Raising a lower bound a few operators at a time: 6 electrons in 6 orbitals of cyanoacetylene with its C1–C2–C3 angle at 105°

Cyanoacetylene (C₃HN, SMILES C#CC#N, with its heavy atoms numbered from the left), with its C1–C2–C3 angle set to 105°. It lies in the xy plane. Bond lengths in Å: C1–C2 1.20; C3–N 1.15. We keep 6 electrons in 6 delocalized RHF/6-31G orbitals, named by their main parts, and freeze the other 20. Filled in the mean field: 1 = π(C3–N) − [p(C1) + sp(C2)], 2 = πz(C3–N), 3 = π(C3–N) + [p(C1) + sp(C2)]. Empty: 4 = π*(C1–C2), 5 = πz*(C3–N), 6 = π*(C3–N).

Let a_p and b_p remove an up and a down electron from orbital p, and E_pq = a_p†a_q + b_p†b_q. Then H = Σ h_pq E_pq + ½ Σ (pq|rs) (E_pq E_rs − δ_qr E_ps) is defined by these rounded integrals, with h_pq = h_qp and (pq|rs) = (qp|rs) = (rs|pq). Any others are set to zero. That can drop small repulsion integrals, apart from their mean field, which we add to h. With that and the rounding, this H is only a model of the active space. Energies are in millihartree.
h11 = −2279, h22 = −2438, h33 = −2081, h44 = −1493, h55 = −2067, h66 = −2041, h13 = −244, h14 = −80, h16 = −108, h25 = −3, h34 = 64, h36 = 78, h46 = 52
(11|11) = 386, (11|22) = 370, (11|33) = 368, (11|44) = 331, (11|55) = 381, (11|66) = 412, (22|22) = 513, (22|33) = 351, (22|44) = 223, (22|55) = 523, (22|66) = 479, (33|33) = 378, (33|44) = 333, (33|55) = 365, (33|66) = 385, (44|44) = 522, (44|55) = 235, (44|66) = 254, (55|55) = 555, (55|66) = 505, (66|66) = 544
(12|12) = 12, (13|13) = 139, (14|14) = 58, (15|15) = 9, (16|16) = 87, (23|23) = 10, (25|25) = 156, (26|26) = 15, (34|34) = 74, (35|35) = 8, (36|36) = 92, (46|46) = 12, (56|56) = 21
(11|13) = 13, (11|14) = 24, (11|16) = 28, (11|25) = 25, (11|34) = −25, (11|36) = 15, (11|46) = −10, (22|13) = 117, (22|14) = 12, (22|16) = 21, (22|25) = −18, (22|36) = −47, (22|46) = −10, (33|13) = 5, (33|14) = 32, (33|16) = −19, (33|25) = −17, (33|34) = −32, (33|36) = −14, (33|46) = −14, (44|13) = −116, (44|14) = −29, (44|25) = 45, (44|34) = 23, (44|36) = 70, (44|46) = 22, (55|13) = 119, (55|14) = 12, (55|16) = 15, (55|25) = −30, (55|36) = −56, (55|46) = −10, (66|13) = 122, (66|14) = 13, (66|16) = 35, (66|25) = −5, (66|36) = −42, (66|46) = −10
(12|23) = 10, (12|56) = 14, (13|14) = −18, (13|25) = −45, (13|34) = 32, (13|36) = −74, (14|34) = −64, (14|46) = −24, (15|26) = 12, (15|35) = 7, (16|25) = 86, (16|36) = 64, (23|35) = −5, (23|56) = 12, (25|34) = −8, (25|36) = 90, (25|46) = 5, (26|35) = 10, (34|36) = −14, (34|46) = 27

E₀ is the lowest energy of this finite-basis H for 6 electrons with total spin 0. ⟨H⟩ is linear in the moments γ_pq = ⟨E_pq⟩ and Γ(pq|rs) = ⟨E_pq E_rs⟩ − δ_qr γ_ps, the spin-free one- and two-electron reduced density matrices (RDMs). As H is real, we can take the state to be real, with γ_pq = γ_qp and Γ(pq|rs) = Γ(rs|pq) = Γ(qp|sr). Minimizing ⟨H⟩ over all values of the moments that meet a chosen set of necessary conditions is a semidefinite program, and gives a lower bound (the variational 2-RDM method, or bootstrap).

Our operators are the excitations E_pq, the triplet excitations M_pq = √6 b_p†a_q, the singlet pairs S_pq = b_q a_p + b_p a_q, the triplet pairs T_pq = √6 a_q a_p, the hole pairs S† and T†, and c_p = √2 a_p and c†. The square roots only clear fractions. Averaging a state over all directions of its spin leaves γ and Γ unchanged, so we always do so, for trial states too. Then γ and Γ determine the averages of our operators' products. Normal ordering gives
⟨E_pq†E_rs⟩ = δ_pr γ_qs + Γ(qp|rs)
⟨M_pq†M_rs⟩ = 3δ_pr γ_qs − Γ(qp|rs) − 2Γ(qs|rp)
⟨S_pq†S_rs⟩ = Γ(pr|qs) + Γ(ps|qr)
For holes, add 2δ_pq w_rs + 2δ_rs w_pq − δ_ps w_rq − δ_rq w_ps to each Γ(pq|rs), where w = δ − γ.

The N-representability conditions that we impose are:
- Sum rules, two for the number of electrons and one for the total spin: Σ γ_pp = 6, Σ_r Γ(pq|rr) = 5γ_pq and Σ_r Γ(pr|rq) = −γ_pq.
- Box bounds: 0 ≤ γ_pp ≤ 2, 0 ≤ Γ(pp|qq) ≤ 4, and any other γ is within ±1 and Γ within ±2.
- ⟨A†A⟩ ≥ 0 for each single operator A above.
- The square O†O has ⟨O†O⟩ ≥ 0 for every real combination O of the operators in a chosen basis, so that their moment matrix ⟨A†B⟩ is positive semidefinite. It has a block for each type of operator, and the constant 1 counts as type E. Complete blocks give the P (S, T), Q (S†, T†) and G (E, M) conditions.

This H is small enough to diagonalize, so we do that first. To make a trial state, we take the main kets of the exact lowest state, and optimize and round their amplitudes. This trial state, which we don't normalize, gives an upper bound. In its kets, pq creates the singlet pair a_p†b_q† + a_q†b_p†, and pp creates a_p†b_p†.
ψ = 200|11 22 33⟩ − 27|11 33 55⟩ − 24|11 22 44⟩ − 18|13 22 44⟩ − 16|11 22 66⟩ − 13|22 33 44⟩ − 13|22 33 66⟩ + 12|13 22 66⟩ − 9|11 25 36⟩ − 8|16 25 33⟩ + 6|11 22 34⟩ + 6|11 22 36⟩ + 5|11 55 66⟩ − 5|14 22 33⟩ + 5|22 44 66⟩ + 4|11 22 46⟩ + 4|11 23 56⟩ + 4|12 33 56⟩ − 4|13 55 66⟩ + 4|33 55 66⟩ − 3|11 33 66⟩ + 3|11 44 55⟩ − 2|11 22 55⟩ − 2|11 25 33⟩ + 2|13 22 55⟩ + 2|13 44 55⟩ + 2|16 25 44⟩ − 2|22 36 44⟩ + 2|25 36 44⟩ + 2|33 44 55⟩ + |11 25 44⟩ − |44 55 66⟩
Its energy is U ≈ −8386.601, and its correlation energy, counted from its first ket, is 102. The orbitals hold 1.95, 1.94, 1.92, 0.07, 0.06 and 0.06 electrons. By the gap we mean U minus the lower bound, and by a gain or loss a rise or fall of the lower bound. We also solve with complete blocks beforehand, and use that bound and E₀ to judge our progress and decide when to stop.

We start with the operators that come nearest to annihilating ψ, those whose ⟨A†A⟩ in ψ is under 0.1 times its average over all states with this number and spin:
Block E: E12, E14, E15, E16, E21, E23, E24, E26, E34, E35, E36, E44, E45, E46, E55, E56, E65, E66
Block M: all but M31, M32, M41, M42, M43, M45, M46, M51, M52, M53, M54, M61, M62, M63 and M64
Block S: all but S11, S12, S13, S22, S23, S24, S33 and S44
Block S†: all but S24†, S35†, S36†, S44†, S45†, S46†, S55†, S56† and S66†
Block T: T16, T25, T34, T36, T45, T46, T56
Block T†: T12†, T13†, T14†, T16†, T23†, T25†, T34†
Block c: c4, c5, c6
Block c†: c1†, c2†, c3†
The bound is then −11772.

At each step we look for single operators or small groups that would rule out the current minimizer, and shortlist them, mainly by cheap estimates that use ψ. We try each candidate by solving again, and keep the one that raises the bound most per operator. Those that we show or work through are picked afterwards: the winner, and a sample that favours large gains and violations. Choices are made before rounding, and ties or very near ties are broken arbitrarily. Gains, losses and computed bounds follow from the rounded gaps, so a very small gain or loss shows as zero. Moments, matrix entries, weights and other diagnostics are each rounded from unrounded values, so they can disagree in the last digits, or show as zero when small. Numbers are computed in floating point unless they are called proved. Proved bounds are rounded outwards, and the windows between them come from the printed numbers, as do percentages. By the minimizer we mean the optimal moments, taken near their analytic centre if they aren't unique.

In tables, O combines the new operators, and perhaps some already in the basis, so that its square has a negative average at the minimizer.

Steps 1 and 2, showing only what we keep:
step | gap | add | O | ⟨O†O⟩ | in ψ | gain
1 | 3385 | E52 | E52 + 0.8 E16 + 0.6 E44 | −4.9 | 1.7 | 794
2 | 2591 | S66† | S66† + 0.7 S13† + 0.7 S33† | −11 | 3.1 | 631

The dual solution is a certificate: it writes ⟨H⟩ as the bound plus nonnegative terms, such as weighted squares. A term's slack is its value in ψ, so the slacks add up to the gap and show where the bound, or ψ, falls short. In a tight certificate, an operator's square can therefore have a large weight only if the operator nearly annihilates ψ. A certificate's split into squares isn't unique, so squares that we quote in different places can come from different splits.

Step 3. The gap is 1960. We try 32 candidates, and show 11.
Slack in each block or other part of the certificate, leaving out any that rounds to zero: box bounds 1223, single operators 277, E 291, M 43, S 13, S† 109, T† 4.
Terms with most slack, taking at most one from each block: 156(2 + Γ(25|25)) has 271; the square of E52 + 0.59 E36 + 0.54 E16 + 0.41 E44 + … with weight 156 has 246; 128(2 − Γ(14|34)) has 234.
(a) The minimizer has Γ(15|35) = −2 (−0.02 in ψ; coefficient 14 in ⟨H⟩, counting every term with this moment), γ33 = 0.75, γ55 = 0.66, Γ(11|55) = 0.96, Γ(15|51) = −0.18, Γ(33|55) = 0.73 and Γ(35|53) = −0.10. For O = M15 − 0.9 M53,
⟨O†O⟩ = [3γ55 − 2Γ(11|55) − Γ(15|51)] + 0.81[3γ33 − 2Γ(33|55) − Γ(35|53)] + 5.4Γ(15|35) = 0.24 + 0.72 − 10.80 = −9.84, against 4.5 in ψ.
Adding M53 would constrain Γ(26|35), Γ(15|35) and Γ(35|35), whose box-bound terms have slack 41 + 28 + 16 = 85. It gains 118.
(b) The minimizer has Γ(13|25) = 2 (0.01 in ψ; coefficient −90 in ⟨H⟩), Γ(13|52) = 1.16 (0.00 in ψ; coefficient −90 in ⟨H⟩), γ11 = 0.58 (1.95 in ψ), Γ(13|13) = −0.49, Γ(13|31) = −0.58 and Γ(25|52) = −0.14. For O = E25 − E31 − 0.7 E13,
⟨O†O⟩ = [γ55 + Γ(25|52)] + [γ11 + Γ(13|31)] + 0.49[γ33 + Γ(13|31)] − 2Γ(13|25) − 1.4Γ(13|52) + 1.4Γ(13|13) = 0.52 + 0.00 + 0.08 − 4.00 − 1.62 − 0.69 = −5.71, against 0.24 in ψ.
Adding E13, E25 and E31 would constrain Γ(25|25), Γ(13|25) and Γ(25|43), whose box-bound terms have slack 271 + 179 + 32 = 482. They gain 1096, and separately they gain 488, 593 and 367.
(c) The minimizer has Γ(25|43) = 2 (−0.01 in ψ; coefficient −16 in ⟨H⟩), Γ(14|52) = 2 (0.00 in ψ; coefficient 0 in ⟨H⟩), Γ(14|43) = −1.34 (−0.03 in ψ; coefficient −128 in ⟨H⟩), γ44 = 1.19, Γ(14|41) = 0.20 and Γ(34|43) = 0.13. For O = E25 − 0.8 E14 − 0.8 E34,
⟨O†O⟩ = [γ55 + Γ(25|52)] + 0.64[γ44 + Γ(14|41)] + 0.64[γ44 + Γ(34|43)] − 1.6Γ(14|52) − 1.6Γ(25|43) + 1.28Γ(14|43) = 0.52 + 0.89 + 0.84 − 3.20 − 3.20 − 1.72 = −5.87, against 0.09 in ψ.
Adding E25 would constrain Γ(25|25) and Γ(25|43), whose box-bound terms have slack 271 + 32 = 303. It gains 593.
Gains from other candidates: E13 → 488; E43 → 286; E63 → 146; M43 → 352; M51 → 232; M63 → 113; S22 → 243; S44† → 570.
We keep E25, which moves an electron from πz*(C3–N) to πz(C3–N). Since E25 puts an electron into the nearly full πz(C3–N), it nearly annihilates ψ, and its square averages to only 0.079 there. The new certificate has E25 in the square of E36 + 0.97 E52 + 0.81 E25 + 0.8 E16 + …, with weight 99, and its cross terms with E25 supply all of the coefficient 156 of Γ(25|25) in ⟨H⟩.

Step 4. The gap is 1367. We try 30 candidates, and show 12.
(a) The minimizer has Γ(46|46) = −2 (0.01 in ψ; coefficient 12 in ⟨H⟩), γ66 = 1.20 (0.06 in ψ), γ44 = 1.17 (0.07 in ψ), Γ(44|44) = 0.35 and Γ(66|66) = 0.54. For O = S44† + S66†,
⟨O†O⟩ = [4 − 4γ44 + 2Γ(44|44)] + [4 − 4γ66 + 2Γ(66|66)] + 4Γ(46|46) = 0.02 + 0.28 − 8.00 = −7.70, against 7.7 in ψ.
Adding S44† would constrain Γ(14|34), Γ(34|34), Γ(14|14) and Γ(46|46), whose box-bound terms have slack 234 + 131 + 109 + 24 = 498. It gains 574.
(b) The minimizer has Γ(15|15) = −2 (0.00 in ψ; coefficient 9 in ⟨H⟩) and Γ(15|35) = −2 (−0.02 in ψ; coefficient 14 in ⟨H⟩). For A = M51, B = M15 and C = M35,
⟨A†A⟩ = 3γ11 − 2Γ(11|55) − Γ(15|51) = 1.25
⟨A†B⟩ = −3Γ(15|15) = 6, ⟨B†B⟩ = 3γ55 − 2Γ(11|55) − Γ(15|51) = 1.05
⟨A†C⟩ = −3Γ(15|35) = 6, ⟨B†C⟩ = −2Γ(13|55) − Γ(15|53) = 0.17, ⟨C†C⟩ = 3γ55 − 2Γ(33|55) − Γ(35|53) = 1.16
So O = A − 0.7B − 0.7C has ⟨O†O⟩ = −14, against 5.7 in ψ.
Adding M51 would constrain Γ(13|25), Γ(15|26), Γ(15|35) and Γ(15|15), whose box-bound terms have slack 179 + 49 + 28 + 18 = 274. It gains 193.
Gains from other candidates: E13 → 467; E31 → 444; E62 → 79; E63 → 126; M43 → 352; M62 → 87; S11, S13 and S44 → 588; S56† → 120; T14 → 127; T36† → 46.
We keep S44†, which puts a singlet pair into π*(C1–C2).

Step 5. The gap is 793. We try 30 candidates, and show 6.
Slack by part: box bounds 386, single operators 3, E 131, M 28, S 7, S† 235, T 2, T† 1.
Terms with most slack: 90(2 − Γ(13|25)) has 179; the square of S44† − 0.55 S13† − 0.39 S16† + 0.3 S33† + … with weight 49 has 152.
The off-diagonal moments that lower the minimizer's energy most, relative to ψ, are Γ(13|44) = 1.61 (0.06 in ψ; coefficient −232 in ⟨H⟩), γ13 = 0.73 (0.00 in ψ; coefficient −488 in ⟨H⟩) and Γ(13|36) = 1.54 (0.01 in ψ; coefficient −148 in ⟨H⟩).
The minimizer has Γ(15|15) = −2 (0.00 in ψ; coefficient 9 in ⟨H⟩) and Γ(15|35) = −2 (−0.02 in ψ; coefficient 14 in ⟨H⟩). For A = M51, B = M15 and C = M35,
⟨A†A⟩ = 3γ11 − 2Γ(11|55) − Γ(15|51) = 1.69
⟨A†B⟩ = −3Γ(15|15) = 6, ⟨B†B⟩ = 3γ55 − 2Γ(11|55) − Γ(15|51) = 0.73
⟨A†C⟩ = −3Γ(15|35) = 6, ⟨B†C⟩ = −2Γ(13|55) − Γ(15|53) = −0.14, ⟨C†C⟩ = 3γ55 − 2Γ(33|55) − Γ(35|53) = 0.86
So O = A − 0.8B − 0.7C has ⟨O†O⟩ = −16, against 5.7 in ψ.
Adding M51 would constrain Γ(13|25), Γ(15|26), Γ(15|35) and Γ(15|15), whose box-bound terms have slack 179 + 49 + 28 + 18 = 274. It gains 181.
Other candidates:
add | O | ⟨O†O⟩ | in ψ | gain
E31 | E31 − 0.9 E25 | −3.4 | 0.16 | 374
M43 | M43 + 0.9 M36 | −7.8 | 5.5 | 56
M53 | M15 − 0.9 M53 | −8.3 | 4.5 | 103
M63 | M63 + 0.9 M34 | −8.2 | 5.6 | 110
T14 | T14 − T34 | −5.3 | 0.01 | 92
We keep E31. The new certificate has E31 in the square of E44 − 0.97 E31 + 0.63 E36 − 0.52 E66 + …, with weight 91, and its cross terms with E31 supply −176 of the coefficient −232 of Γ(13|44) in ⟨H⟩.

Step 6. The gap is 419. We try 29 candidates, and show 11.
Terms with most slack: the square of E36 + 0.93 E16 + 0.84 E25 + 0.79 E52 + … with weight 116 has 72; 28(2 − Γ(34|36)) has 55; the square of S33† + 0.9 S11† + 0.82 S66† + 0.75 S13† + … with weight 30 has 53.
(a) The minimizer has Γ(34|36) = 2 (0.04 in ψ; coefficient −28 in ⟨H⟩), γ33 = 1.25, γ44 = 0.51, Γ(34|43) = 0.13 and Γ(36|63) = −0.21. For O = E34 − 0.9 E63,
⟨O†O⟩ = [γ44 + Γ(34|43)] + 0.81[γ33 + Γ(36|63)] − 1.8Γ(34|36) = 0.64 + 0.84 − 3.60 = −2.12, against 1.5 in ψ.
Adding E63 would constrain Γ(34|36), whose box-bound term has slack 55. It gains 121.
(b) The minimizer has Γ(35|35) = −2 (−0.02 in ψ; coefficient 8 in ⟨H⟩), γ55 = 0.17, Γ(33|55) = 0.23 and Γ(35|53) = −0.16. For O = M35 − 0.8 M53,
⟨O†O⟩ = [3γ55 − 2Γ(33|55) − Γ(35|53)] + 0.64[3γ33 − 2Γ(33|55) − Γ(35|53)] + 4.8Γ(35|35) = 0.21 + 2.21 − 9.60 = −7.18, against 3.5 in ψ.
Adding M53 would constrain Γ(26|35), Γ(15|35) and Γ(35|35), whose box-bound terms have slack 41 + 28 + 16 = 85. It gains 93.
Gains from other candidates: E51 → 90; E62 → 79; M51 → 77; M61 → 47; M63 → 97; S23 → 48; S46† → 52; S55† → 62; S56† → 109.
We keep E63.

Step 7. The gap is 298.0. We try 29 candidates, and show 6.
Slack by part: box bounds 151, single operators 2, E 70, M 16, S 2, S† 54, T 1, T† 2.
Terms with most slack: 24(2 + Γ(15|26)) has 49; the square of E16 + 0.96 E25 + 0.61 E52 + 0.55 E36 + … with weight 132 has 44.
Off the diagonal, the energy is lowered most by Γ(13|44) = 0.35 (0.06 in ψ; coefficient −232 in ⟨H⟩), Γ(16|25) = −0.54 (−0.20 in ψ; coefficient 172 in ⟨H⟩) and γ13 = 0.11 (0.00 in ψ; coefficient −488 in ⟨H⟩).
The minimizer has Γ(15|35) = −2 (−0.02 in ψ; coefficient 14 in ⟨H⟩), Γ(35|35) = −2 (−0.02 in ψ; coefficient 8 in ⟨H⟩), γ33 = 1.57, γ55 = 0.15, Γ(15|51) = −0.09, Γ(15|53) = −0.05 and Γ(35|53) = −0.05. For O = E53 + 0.9 E15 + 0.9 E35,
⟨O†O⟩ = [γ33 + Γ(35|53)] + 0.81[γ55 + Γ(15|51)] + 0.81[γ55 + Γ(35|53)] + 1.8Γ(15|35) + 1.8Γ(35|35) + 1.62Γ(15|53) = 1.52 + 0.05 + 0.08 − 3.60 − 3.60 − 0.08 = −5.63, against 1.8 in ψ.
Adding E53 would constrain Γ(26|35), Γ(15|35) and Γ(35|35), whose box-bound terms have slack 41 + 28 + 16 = 85. It gains 76.4.
Other candidates:
add | O | ⟨O†O⟩ | in ψ | gain
M46 | M46 − 0.8 M34 | −0.91 | 0.22 | 6.3
M51 | M15 − 0.7 M51 | −5.7 | 2.8 | 75.0
S12 | S56 + 0.7 S12 | −2.7 | 0.74 | 53.6
S13 | S55 + 0.8 S13 | −5.3 | 1.2 | 27.5
S56† | S12† + 0.7 S56† | −2.7 | 0.73 | 93.5
We keep S56†, which puts a singlet pair into πz*(C3–N) and π*(C3–N). The new certificate has S56† in the square of S12† + 0.83 S23† + 0.37 S56† + …, with weight 32, and its cross terms with S56† supply all of the coefficient 24 of Γ(15|26) in ⟨H⟩.

Step 8. The gap is 204.5. We try 28 candidates, and show 8.
Terms with most slack: the square of E25 + 0.91 E16 + 0.59 E52 + 0.5 E36 + … with weight 130 has 39; the square of S13† − 0.72 S44† − 0.68 S33† − 0.6 S11† + … with weight 35 has 37; 14(2 + Γ(15|35)) has 28.
(a) The minimizer has Γ(15|35) = −2 (−0.02 in ψ; coefficient 14 in ⟨H⟩) and Γ(35|35) = −2 (−0.02 in ψ; coefficient 8 in ⟨H⟩). For A = S55†, B = S13† and C = S33†,
⟨A†A⟩ = 4 − 4γ55 + 2Γ(55|55) = 3.35
⟨A†B⟩ = 2Γ(15|35) = −4, ⟨B†B⟩ = 2 − γ11 − γ33 + Γ(11|33) + Γ(13|31) = 0.32
⟨A†C⟩ = 2Γ(35|35) = −4, ⟨B†C⟩ = −2γ13 + 2Γ(13|33) = −0.22, ⟨C†C⟩ = 4 − 4γ33 + 2Γ(33|33) = 0.26
So O = A + 0.9B + 0.9C has ⟨O†O⟩ = −11, against 3.8 in ψ.
Adding S55† gains 66.4.
(b) The minimizer has Γ(15|35) = −2 (−0.02 in ψ; coefficient 14 in ⟨H⟩), γ11 = 1.72, γ55 = 0.18, Γ(11|55) = 0.16, Γ(15|51) = −0.11, Γ(33|55) = 0.15 and Γ(35|53) = −0.08. For O = M35 − 0.7 M51,
⟨O†O⟩ = [3γ55 − 2Γ(33|55) − Γ(35|53)] + 0.49[3γ11 − 2Γ(11|55) − Γ(15|51)] + 4.2Γ(15|35) = 0.32 + 2.43 − 8.40 = −5.65, against 2.7 in ψ.
Adding M51 gains 40.7.
Gains from other candidates: E43 → 11.0; E51 → 42.4; M43 → 8.0; M53 → 39.6; S33 → 23.2; S36† → 21.8.
We keep S55†, which puts a singlet pair into πz*(C3–N). To see why S22† and S55† go together, note that S22†|11 33 55⟩ = S55†|11 22 33⟩. These kets have amplitudes −27 and 200 in ψ, so they cancel in S22† + 0.14 S55†. Its square averages to 0.0035 in ψ, against 0.075 for S22† alone. The new certificate has S55† in the square of S22† + 0.58 S13† + 0.37 S11† + 0.3 S55† + …, with weight 20, and its cross terms with S55† supply all of the coefficient 14 of Γ(15|35) in ⟨H⟩.

If a square averages to −v at the minimizer, forcing it up to zero should raise the bound by about kv²/2, where k is its stiffness. A new operator often gains more than that, since it allows other squares too. One extra solve gives the stiffness of every square: 1/k = gᵀ(∇²Φ)⁻¹g, where g is the gradient of that average with respect to the independent moments, and Φ = −μ Σ log det is the interior-point solver's barrier, summed over the blocks and scalar inequalities, at the central path's point with μ = gap/200. These estimates can be a poor guide, so we leave them out at steps where box bounds account for much of the gap.

Step 9. The gap is 138.1. We try 29 candidates, and show 13.
(a) The minimizer has Γ(11|33) = 2.89 (3.76 in ψ) and Γ(34|64) = −0.36 (−0.01 in ψ; coefficient 54 in ⟨H⟩). For A = S13†, B = S36† and C = S44†,
⟨A†A⟩ = 2 − γ11 − γ33 + Γ(11|33) + Γ(13|31) = 0.33
⟨A†B⟩ = −γ16 + Γ(13|36) + Γ(16|33) = 0.43, ⟨B†B⟩ = 2 − γ33 − γ66 + Γ(33|66) + Γ(36|63) = 0.24
⟨A†C⟩ = 2Γ(14|34) = 0.85, ⟨B†C⟩ = 2Γ(34|64) = −0.73, ⟨C†C⟩ = 4 − 4γ44 + 2Γ(44|44) = 2.35
So O = A − B − 0.5C has ⟨O†O⟩ = −1.3, against 0.70 in ψ.
Adding S36† would give the enlarged matrix the lowest eigenvalue −0.81, whose eigenvector's square has stiffness 25, which suggests a gain of 8.2. It gains 21.7.
(b) The minimizer has Γ(13|41) = −0.46 (−0.04 in ψ; coefficient −36 in ⟨H⟩) and γ33 = 1.56 (1.92 in ψ). For A = E13, B = E14, C = E25 and D = E44,
⟨A†A⟩ = γ33 + Γ(13|31) = 0.27
⟨A†B⟩ = γ34 + Γ(13|41) = −0.17, ⟨B†B⟩ = γ44 + Γ(14|41) = 0.11
⟨A†C⟩ = Γ(13|52) = 0.22, ⟨B†C⟩ = Γ(14|52) = 0.11, ⟨C†C⟩ = γ55 + Γ(25|52) = 0.19
⟨A†D⟩ = Γ(13|44) = 0.34, ⟨B†D⟩ = Γ(14|44) = 0.14, ⟨C†D⟩ = Γ(25|44) = 0.11, ⟨D†D⟩ = γ44 + Γ(44|44) = 0.53
So O = A + 0.9B − 0.6C − 0.5D has ⟨O†O⟩ = −0.53, against 0.095 in ψ.
Adding E13 would give eigenvalue −0.33 and stiffness 270, so we expect 15. It gains 37.7.
Gains from other candidates: E22 → 15.4; E61 → 33.2; E64 → 5.3; M31 → 16.5; M43 → 7.3; M46 → 7.2; M63 → 5.5; S11 → 6.5; S13 → 1.1; S44 → 21.4; T36† → 4.7.
We keep E13. Since E13 puts an electron into the nearly full orbital 1, it nearly annihilates ψ, and its square averages to only 0.072 there. The new certificate has E13 in the square of E44 + 0.98 E16 + 0.92 E36 − 0.75 E13 + …, with weight 76, and its cross terms with E13 supply −114 of the coefficient −232 of Γ(13|44) in ⟨H⟩.

Step 10. The gap is 100.4. We try 29 candidates, and show 9.
Slack by part: single operators 2, E 49, M 8, S 3, S† 35, T† 3.
Off the diagonal, the energy is lowered most by Γ(16|25) = −0.51 (−0.20 in ψ; coefficient 172 in ⟨H⟩), Γ(16|16) = −0.40 (−0.13 in ψ; coefficient 87 in ⟨H⟩) and Γ(14|34) = 0.36 (0.17 in ψ; coefficient −128 in ⟨H⟩).
add | lowest eigenvector of the enlarged matrix | eigenvalue −v | eigenvector's square in ψ | k | kv²/2 | gain
E11 | 0.6 E25 − 0.6 E34 + 0.3 E16 + 0.2 E11 + … | −0.085 | 0.19 | 270 | 1.0 | 3.8
E22 | 0.6 E34 + 0.4 E44 − 0.3 E55 − 0.1 E22 + … | −0.067 | 0.17 | 420 | 0.9 | 4.8
E41 | 0.7 E34 + 0.4 E46 − 0.3 E31 − 0.2 E41 + … | −0.068 | 0.12 | 380 | 0.9 | 3.5
E43 | 0.6 E36 + 0.5 E14 − 0.3 E34 − 0.3 E43 + … | −0.21 | 0.12 | 160 | 3.5 | 7.4
E61 | 0.6 E25 + 0.5 E16 + 0.3 E36 + 0.3 E61 + … | −0.20 | 0.085 | 88 | 1.8 | 30.1
M46, M64 | 0.7 M46 − 0.7 M64 − 0.1 M34 + 0.1 M14 + … | −1.3 | 0.19 | 1.1 | 0.9 | 4.5
S44 | 0.7 S44 + 0.6 S66 + 0.2 S36 + 0.1 S34 + … | −0.92 | 0.10 | 4.2 | 1.8 | 9.7
S36† | 0.7 S13† − 0.6 S36† − 0.2 S44† − 0.2 S11† + … | −0.23 | 0.12 | 110 | 2.9 | 7.0
T26† | 0.7 T12† − 0.5 T26† − 0.5 T23† | −0.067 | 0.060 | 87 | 0.2 | 0.6
We keep E61.

Step 11. The gap is 70.3. We try 30 candidates, and show 8.
Terms with most slack: the square of S13† − 0.69 S33† − 0.61 S11† − 0.51 S44† + … with weight 45 has 17; the square of E25 + 0.85 E16 − 0.65 E34 + 0.48 E36 + … with weight 65 has 14.
Off the diagonal, the energy is lowered most by Γ(14|34) = 0.36 (0.17 in ψ; coefficient −128 in ⟨H⟩), Γ(22|36) = 0.37 (0.11 in ψ; coefficient −94 in ⟨H⟩) and Γ(16|36) = −0.29 (−0.12 in ψ; coefficient 128 in ⟨H⟩).
add | eigenvector | −v | in ψ | k | kv²/2 | gain
1 | 0.6 E36 + 0.5 E34 − 0.4 E25 − 0.3 + … | −0.061 | 0.081 | 480 | 0.9 | 3.2
E64 | 0.7 E46 + 0.7 E64 + 0.2 E25 + 0.1 E34 + … | −0.81 | 0.074 | 17 | 5.6 | 6.2
M46, M63 | 0.6 M34 − 0.5 M46 − 0.3 M16 + 0.2 M63 + … | −0.50 | 0.34 | 27 | 3.4 | 8.3
M46, M64 | 0.7 M46 − 0.7 M64 − 0.07 M34 + 0.06 M14 + … | −2.7 | 0.20 | 1.4 | 5.1 | 6.9
S24 | 0.6 S24 + 0.6 S56 + 0.4 S35 + 0.2 S15 + … | −0.17 | 0.046 | 0.28 | <0.1 | 0.1
S44 | 0.7 S44 + 0.7 S66 − 0.09 S55 + 0.09 S36 + … | −1.8 | 0.11 | 4.1 | 6.6 | 11.8
S36† | 0.6 S36† − 0.5 S13† + 0.3 S11† + 0.3 S44† + … | −0.26 | 0.25 | 12 | 0.4 | 10.5
T26† | 0.8 T12† − 0.6 T26† − 0.2 T23† | −0.083 | 0.059 | 88 | 0.3 | 0.6
We keep S44, which takes a singlet pair from π*(C1–C2).

Step 12. The gap is 58.5. We try 30 candidates, and show 7.
add | eigenvector | −v | in ψ | k | kv²/2 | gain
E22, E33 | 0.5 E33 − 0.4 E22 − 0.4 E16 + 0.4 E44 + … | −0.30 | 0.029 | 160 | 7.2 | 21.8
E64 | 0.7 E25 + 0.6 E64 + 0.3 E34 − 0.2 E36 + … | −0.14 | 0.056 | 78 | 0.8 | 2.2
M41, M43, M63 | 0.6 M36 − 0.5 M34 + 0.3 M43 + 0.3 M14 + … | −0.74 | 0.45 | 6.3 | 1.7 | 7.9
S13 | 0.6 S44 + 0.5 S36 − 0.3 S13 − 0.3 S66 + … | −0.23 | 0.10 | 180 | 4.8 | 7.7
S33 | 0.6 S46 − 0.4 S44 + 0.4 S34 − 0.3 S33 + … | −0.38 | 0.21 | 56 | 4.0 | 5.4
S46† | 0.8 S33† − 0.4 S46† + 0.2 S11† + 0.2 S44† + … | −0.49 | 0.30 | 32 | 3.8 | 6.8
T15† | 0.8 T12† + 0.5 T15† − 0.4 T23† | −0.071 | 0.050 | 140 | 0.4 | 0.5
We keep E22 and E33. The sum E22 + E55 counts the electrons in πz(C3–N) and πz*(C3–N) together, and that number fluctuates much less than its parts: its variance is 0.0019 in ψ, against 0.095 for E22 alone. The new certificate has E22 in the square of E44 − 0.63 E31 − 0.61 E55 − 0.44 E22 + …, with weight 67.

Step 13. The gap is 36.7. We try 29 candidates, and show 6.
Off the diagonal, the energy is lowered most by Γ(14|34) = 0.26 (0.17 in ψ; coefficient −128 in ⟨H⟩), γ13 = 0.025 (0.004 in ψ; coefficient −488 in ⟨H⟩), γ36 = −0.01 (0.05 in ψ; coefficient 156 in ⟨H⟩) and Γ(34|34) = −0.35 (−0.23 in ψ; coefficient 74 in ⟨H⟩).
add | eigenvector | −v | in ψ | k | kv²/2 | gain
M31 | 0.6 M31 + 0.6 M13 − 0.3 M33 − 0.3 M16 + … | −0.17 | 0.027 | 15 | 0.2 | 7.2
E43 | 0.6 E34 − 0.5 E36 − 0.4 E14 + 0.3 E43 + … | −0.13 | 0.093 | 600 | 5.1 | 7.2
E64 | 0.7 E25 + 0.6 E64 − 0.1 E36 − 0.1 E14 + … | −0.24 | 0.033 | 65 | 1.9 | 2.5
M54 | 0.7 M26 − 0.7 M54 + 0.1 M23 − 0.08 M56 + … | −0.45 | 0.12 | 0.10 | <0.1 | 0.0
S11 | 0.7 S66 + 0.5 S44 + 0.3 S36 + 0.2 S11 + … | −0.076 | 0.077 | 110 | 0.3 | 0.6
S33 | 0.6 S44 + 0.6 S66 − 0.4 S46 + 0.2 S33 + … | −0.19 | 0.086 | 91 | 1.6 | 2.5
We keep M31.

Step 14. The gap is 29.45. We try 28 candidates, and show 8.
(a) The minimizer has Γ(34|36) = 0.32 (0.04 in ψ; coefficient −28 in ⟨H⟩). For A = E34, B = E36, C = E43 and D = E63,
⟨A†A⟩ = γ44 + Γ(34|43) = 0.085
⟨A†B⟩ = γ46 + Γ(34|63) = −0.049, ⟨B†B⟩ = γ66 + Γ(36|63) = 0.08
⟨A†C⟩ = Γ(34|34) = −0.323, ⟨B†C⟩ = Γ(34|36) = 0.32, ⟨C†C⟩ = γ33 + Γ(34|43) = 1.82
⟨A†D⟩ = Γ(34|36) = 0.32, ⟨B†D⟩ = Γ(36|36) = −0.19, ⟨C†D⟩ = Γ(34|63) = −0.04, ⟨D†D⟩ = γ33 + Γ(36|63) = 1.86
So O = A − 0.6B + 0.3C − 0.2D has ⟨O†O⟩ = −0.067, against 0.12 in ψ.
Adding E43 would give eigenvalue −0.12 and stiffness 610, so we expect 4.4. It gains 6.21.
(b) The minimizer has Γ(25|46) = −0.31 (0.00 in ψ; coefficient 10 in ⟨H⟩), γ44 = 0.13, γ66 = 0.09, Γ(22|66) = 0.12, Γ(26|45) = 0, Γ(26|62) = −0.08, Γ(44|55) = 0.07 and Γ(45|54) = 0.04. For O = M26 − 0.9 M54,
⟨O†O⟩ = [3γ66 − 2Γ(22|66) − Γ(26|62)] + 0.81[3γ44 − 2Γ(44|55) − Γ(45|54)] + 1.8[2Γ(25|46) + Γ(26|45)] = 0.11 + 0.17 − 1.12 = −0.84, against 0.22 in ψ.
Adding M54 would give eigenvalue −0.49 and stiffness 0.080, so we expect 0.01. It gains 0.02. The new minimizer satisfies this square mainly by moving Γ(26|45) from 0 to 0.63.
(c) The minimizer has γ55 = 0.07, Γ(25|52) = 0.02 and Γ(46|64) = −0.01. For O = E25 + E64,
⟨O†O⟩ = [γ55 + Γ(25|52)] + [γ44 + Γ(46|64)] + 2Γ(25|46) = 0.09 + 0.12 − 0.62 = −0.41, against 0.15 in ψ.
Adding E64 would give eigenvalue −0.25 and stiffness 65, so we expect 2.0. It gains 2.30.
Gains from other candidates: E53 → 0.37; M61 → 0.24; M63 → 0.71; S22 → 1.34; S46† → 2.48.
We keep E43. Note that E34|11 22 44⟩ = E43|11 22 33⟩. These kets have amplitudes −24 and 200 in ψ, so they cancel in E34 + 0.12 E43. Its square averages to 0.020 in ψ, against 0.048 for E34 alone.

Step 15. The gap is 23.24. We try 28 candidates, and show 8.
Terms with most slack: the square of E25 + 0.75 E36 + 0.7 E16 − 0.35 E34 + … with weight 122 has 3.5; the square of S11† + 0.9 S33† + 0.64 S22† − 0.49 S13† + … with weight 40 has 2.3.
Off the diagonal, the energy is lowered most by Γ(14|34) = 0.23 (0.17 in ψ; coefficient −128 in ⟨H⟩), Γ(25|25) = −0.31 (−0.26 in ψ; coefficient 156 in ⟨H⟩), γ34 = −0.01 (0.04 in ψ; coefficient 128 in ⟨H⟩) and Γ(14|33) = −0.16 (−0.08 in ψ; coefficient 64 in ⟨H⟩).
add | eigenvector | −v | in ψ | k | kv²/2 | gain
1 | 0.5 E55 − 0.3 E25 + 0.3 E22 − 0.6 + … | −0.017 | 0.0092 | 15000 | 2.2 | 4.40
E11 | 0.6 E11 − 0.4 E55 − 0.4 E22 + 0.3 E25 + … | −0.086 | 0.026 | 510 | 1.9 | 4.40
E64 | 0.7 E25 + 0.7 E64 − 0.09 E36 + 0.08 E52 + … | −0.25 | 0.033 | 53 | 1.7 | 1.76
M32 | 0.5 M12 + 0.4 M65 + 0.4 M23 + 0.4 M32 + … | −0.046 | 0.033 | 120 | 0.13 | 0.41
M54 | 0.7 M26 − 0.7 M54 + 0.1 M23 − 0.09 M21 + … | −0.46 | 0.12 | 0.061 | 0.01 | 0.01
S33 | 0.6 S66 + 0.5 S44 + 0.5 S55 + 0.2 S33 + … | −0.12 | 0.063 | 76 | 0.55 | 0.69
T24 | 0.8 T56 + 0.6 T24 + … | −0.12 | 0.091 | 0.064 | <0.01 | 0.00
T26†, T56† | 0.9 T23† − 0.3 T26† + 0.06 T56† + … | −0.037 | 0.024 | 190 | 0.13 | 0.19
We keep the constant.

Step 16. The gap is 18.84. We try 29 candidates, and show 12.
(a) The minimizer has Γ(14|34) = 0.21 (0.17 in ψ; coefficient −128 in ⟨H⟩) and Γ(14|43) = −0.024 (−0.034 in ψ; coefficient −128 in ⟨H⟩). For A = E14, B = E34, C = E41 and D = E43,
⟨A†A⟩ = γ44 + Γ(14|41) = 0.045
⟨A†B⟩ = Γ(14|43) = −0.0245, ⟨B†B⟩ = γ44 + Γ(34|43) = 0.067
⟨A†C⟩ = Γ(14|14) = −0.165, ⟨B†C⟩ = Γ(14|34) = 0.213, ⟨C†C⟩ = γ11 + Γ(14|41) = 1.89
⟨A†D⟩ = Γ(14|34) = 0.213, ⟨B†D⟩ = Γ(34|34) = −0.235, ⟨C†D⟩ = γ13 + Γ(14|43) = −0.01, ⟨D†D⟩ = γ33 + Γ(34|43) = 1.88
So O = A − 0.8B + 0.2C − 0.2D has ⟨O†O⟩ = −0.016, against 0.018 in ψ.
Adding E41 would give eigenvalue −0.034 and stiffness 1900, so we expect 1.1. It gains 2.37.
(b) The minimizer has Γ(25|46) = −0.25 (0.00 in ψ; coefficient 10 in ⟨H⟩), γ44 = 0.09, γ55 = 0.07, Γ(25|52) = 0.03 and Γ(46|64) = 0.00. For O = E25 + E64,
⟨O†O⟩ = [γ55 + Γ(25|52)] + [γ44 + Γ(46|64)] + 2Γ(25|46) = 0.10 + 0.09 − 0.50 = −0.31, against 0.15 in ψ.
Adding E64 would give eigenvalue −0.21 and stiffness 59, so we expect 1.3. It gains 2.06.
(c) The minimizer has γ66 = 0.09, Γ(22|66) = 0.12, Γ(26|45) = 0, Γ(26|62) = −0.09, Γ(44|55) = 0.04 and Γ(45|54) = 0.01. For O = M26 − 0.9 M54,
⟨O†O⟩ = [3γ66 − 2Γ(22|66) − Γ(26|62)] + 0.81[3γ44 − 2Γ(44|55) − Γ(45|54)] + 1.8[2Γ(25|46) + Γ(26|45)] = 0.12 + 0.15 − 0.90 = −0.63, against 0.22 in ψ.
Adding M54 would give eigenvalue −0.36 and stiffness 0.050, so we expect less than 0.01. It gains 0.01. The new minimizer satisfies this square mainly by moving Γ(26|45) from 0 to 0.61.
Gains from other candidates: M46 → 0.14; M61 → 0.05; S13 → 0.58; S33 → 0.38; S46† → 0.36; T15†, T26† and T35† → 0.13; T24†, T35† and T56† → 0.00; T24† and T56† → 0.00; T36† → 0.10.
We keep E41. Note that E34|13 22 44⟩ = −E41|11 22 33⟩. These kets have amplitudes −18 and 200 in ψ, so they cancel in E34 − 0.09 E41. Its square averages to 0.032 in ψ, against 0.048 for E34 alone. The new certificate has E41 in the square of E34 − 0.93 E14 + 0.42 E46 − 0.18 E41 + …, with weight 65, and its cross terms with E41 supply −24 of the coefficient −128 of Γ(14|34) in ⟨H⟩.

Step 17. The gap is 16.47. We try 27 candidates, and show 10.
Slack by part: E 9.0, M 2.7, S 2.0, S† 2.7, T 0.1.
Terms with most slack: the square of E25 + 0.9 E36 + 0.57 E16 + 0.97 + … with weight 97 has 2.3; the square of M22 + 0.56 M13 + 0.47 M11 + 0.35 M31 + … with weight 31 has 1.4.
Off the diagonal, the energy is lowered most by Γ(25|25) = −0.30 (−0.26 in ψ; coefficient 156 in ⟨H⟩), Γ(16|16) = −0.18 (−0.13 in ψ; coefficient 87 in ⟨H⟩) and γ34 = 0.010 (0.045 in ψ; coefficient 128 in ⟨H⟩).
add | eigenvector | −v | in ψ | k | kv²/2 | gain
E54 | 0.6 E24 + 0.4 E56 + 0.4 E54 + 0.4 E23 + … | −0.015 | 0.013 | 120 | 0.01 | 0.05
E64 | 0.7 E25 + 0.7 E64 − 0.1 E36 + 0.1 E46 + … | −0.19 | 0.033 | 70 | 1.3 | 1.75
M54 | 0.7 M26 − 0.7 M54 − 0.1 M56 − 0.07 M15 + … | −0.30 | 0.12 | 0.044 | <0.01 | 0.00
M64 | 0.7 M64 − 0.6 M25 + 0.2 M36 + 0.2 M34 + … | −0.16 | 0.14 | 0.014 | <0.01 | 0.10
S11 | 0.6 S66 + 0.6 S44 + 0.3 S46 + 0.1 S11 + … | −0.063 | 0.068 | 130 | 0.26 | 0.63
S24 | 0.7 S24 + 0.7 S56 + 0.1 S35 + 0.08 S45 + … | −0.16 | 0.047 | 0.044 | <0.01 | 0.01
S33 | 0.7 S66 + 0.6 S44 − 0.2 S46 + 0.2 S33 + … | −0.077 | 0.039 | 96 | 0.28 | 0.33
S35† | 0.7 S23† − 0.4 S15† − 0.4 S35† + 0.4 S26† + … | −0.019 | 0.014 | 550 | 0.10 | 0.23
S46† | 0.9 S33† − 0.3 S34† − 0.2 S13† − 0.2 S46† + … | −0.027 | 0.045 | 220 | 0.08 | 0.37
T46† | 0.6 T16† − 0.6 T14† + 0.5 T34† − 0.04 T46† + … | −0.0077 | 0.024 | 840 | 0.02 | 0.04
We keep E64, which moves an electron from π*(C1–C2) to π*(C3–N).

Step 18. The gap is 14.72. We try 30 candidates, and show 10.
add | eigenvector | −v | in ψ | k | kv²/2 | gain
M32 | 0.5 M12 + 0.5 M65 + 0.4 M32 + 0.4 M23 + … | −0.043 | 0.030 | 4.4 | <0.01 | 0.52
M43 | 0.5 M34 + 0.4 M11 − 0.4 M44 − 0.1 M43 + … | −0.012 | 0.065 | 22 | <0.01 | 0.03
M46 | 0.6 M46 + 0.5 M55 − 0.4 M44 + 0.3 M22 + … | −0.049 | 0.083 | 89 | 0.11 | 0.20
M52 | 0.8 M25 − 0.3 M34 + 0.3 M33 − 0.1 M52 + … | −0.074 | 0.034 | 1.2 | <0.01 | 0.43
S11 | 0.7 S46 + 0.6 S44 + 0.3 S66 + 0.1 S11 + … | −0.031 | 0.045 | 300 | 0.14 | 0.35
S13 | 0.7 S44 + 0.4 S46 − 0.4 S66 − 0.2 S13 + … | −0.052 | 0.017 | 180 | 0.24 | 0.41
S22 | 0.9 S55 + 0.3 S34 + 0.2 S14 + 0.1 S22 + … | −0.062 | 0.017 | 3.5 | 0.01 | 0.50
S36† | 0.6 S13† − 0.5 S36† − 0.4 S14† − 0.4 S11† + … | −0.023 | 0.018 | 0.46 | <0.01 | 0.82
T14 | 0.7 T34 − 0.6 T36 − 0.4 T14 − 0.09 T46 + … | −0.022 | 0.025 | 420 | 0.10 | 0.15
T46† | 0.7 T16† − 0.5 T14† + 0.5 T34† − 0.04 T46† + … | −0.0067 | 0.032 | 670 | 0.02 | 0.03
We keep S36†. The new certificate has S36† in the square of S13† − 0.26 S33† − 0.21 S11† − 0.12 S36† + …, with weight 160, and its cross terms with S36† supply −38 of the coefficient −148 of Γ(13|36) in ⟨H⟩.

Steps 19 and 20, showing only what we keep:
step | gap | add | O | ⟨O†O⟩ | in ψ | gain
19 | 13.90 | M41, M43, M61, M63 | M34 − 0.9 M36 − 0.2 M43 + 0.2 M63 + 0.1 M41 + 0.1 M61 | −0.16 | 0.11 | 2.01
20 | 11.89 | M52 | M25 + 0.6 M16 − 0.2 M52 − 0.1 M61 | −0.095 | 0.047 | 1.82

With 24 operators added, the bound is −8396.67 and the gap is 10.07. We stop here to keep the program small.

To judge what completing one block would gain, we can add up kv²/2 over the negative eigenvectors that it would have at the last minimizer:
block | lowest eigenvalue | Σ kv²/2 | gain
E | −0.031 | 0.09 | 1.87
M | −0.10 | 0.23 | 1.98
S | −0.14 | 0.91 | 2.75
S† | −0.013 | 0.01 | 0.41
T | −0.011 | 0.03 | 0.07
T† | −0.0092 | 0.05 | 0.12
Completing every block, which gives all of P, Q and G, would leave a gap of 5.69. Adding the T1 and T2 conditions as well, ⟨O†O + OO†⟩ ≥ 0 for every cubic O, would leave 1.962.

To see which of the first 18 choices still matter, we take each out of the final basis in turn:
operators | gain when added | loss if removed now
E52 | 794 | 74.0
S66† | 631 | 34.2
E25 | 593 | 125.6
S44† | 574 | 2.22
E31 | 374 | 15.37
E63 | 121 | 40.9
S56† | 93.5 | 0.58
S55† | 66.4 | 62.6
E13 | 37.7 | 13.91
E61 | 30.1 | 32.3
S44 | 11.8 | 0.68
E22, E33 | 21.8 | 20.2
M31 | 7.2 | 2.14
E43 | 6.21 | 3.53
1 | 4.40 | 5.03
E41 | 2.37 | 1.31
E64 | 1.75 | 1.47
S36† | 0.82 | 0.62

Call an orbital full if it holds over 1.5 electrons in ψ, empty if under 0.5, and otherwise half-full. This is what the bound loses when a whole class of operators is taken out of the basis, leaving aside the constant and any linear operators:
block | takes electrons from | puts them into | operators | loss
E | full | full | 7 | 324
E | empty | full | 9 | 742
E | full | empty | 5 | 561
E | empty | empty | 8 | 260.3
M | full | full | 8 | 3.01
M | empty | full | 9 | 5.88
M | full | empty | 5 | 3.83
M | empty | empty | 5 | 1.13
S | empty, full | – | 8 | 0.71
S | empty, empty | – | 6 | 0.78
S† | – | full, full | 6 | 113.2
S† | – | empty, full | 7 | 0.91
S† | – | empty, empty | 4 | 93.6
T | empty, full | – | 4 | 0.40
T | empty, empty | – | 3 | 0.01
T† | – | full, full | 3 | 0.00
T† | – | empty, full | 4 | 0.01

The sum-of-squares certificate for the conditions that we chose, rounded to rational numbers and verified in exact arithmetic, proves E₀ ≥ −8396.68. These are some of its main squares:
weight | operator | slack
261 | E25 + 0.35 E36 + 0.35 E16 + 0.48 + … | 1.5
117 | E16 + 0.7 E36 − 0.25 E44 + 0.25 + … | 0.8
115 | E55 + 0.9 E22 + 0.44 E13 − 1.76 + … | 0.3
102 | S13† + 0.21 S34† − 0.19 S33† − 0.18 S36† + … | 0.6
84 | E13 − 0.87 E44 + 0.75 E66 + 0.53 E31 + … | 0.5
22 | M34 − 0.87 M14 − 0.21 M43 + 0.16 M41 + … | 0.4
The sum E22 + E55 counts the electrons in πz(C3–N) and πz*(C3–N) together, and that number fluctuates much less than its parts: its variance is 0.0019 in ψ, against 0.095 for E55 alone.

With the trial state, we have proved −8396.68 ≤ E₀ ≤ −8386.60, a window of 10.08, or 10% of ψ's correlation energy. Our earlier diagonalization gave E₀ ≈ −8387.83, so the lower bound is off by 8.85 and the upper by 1.23.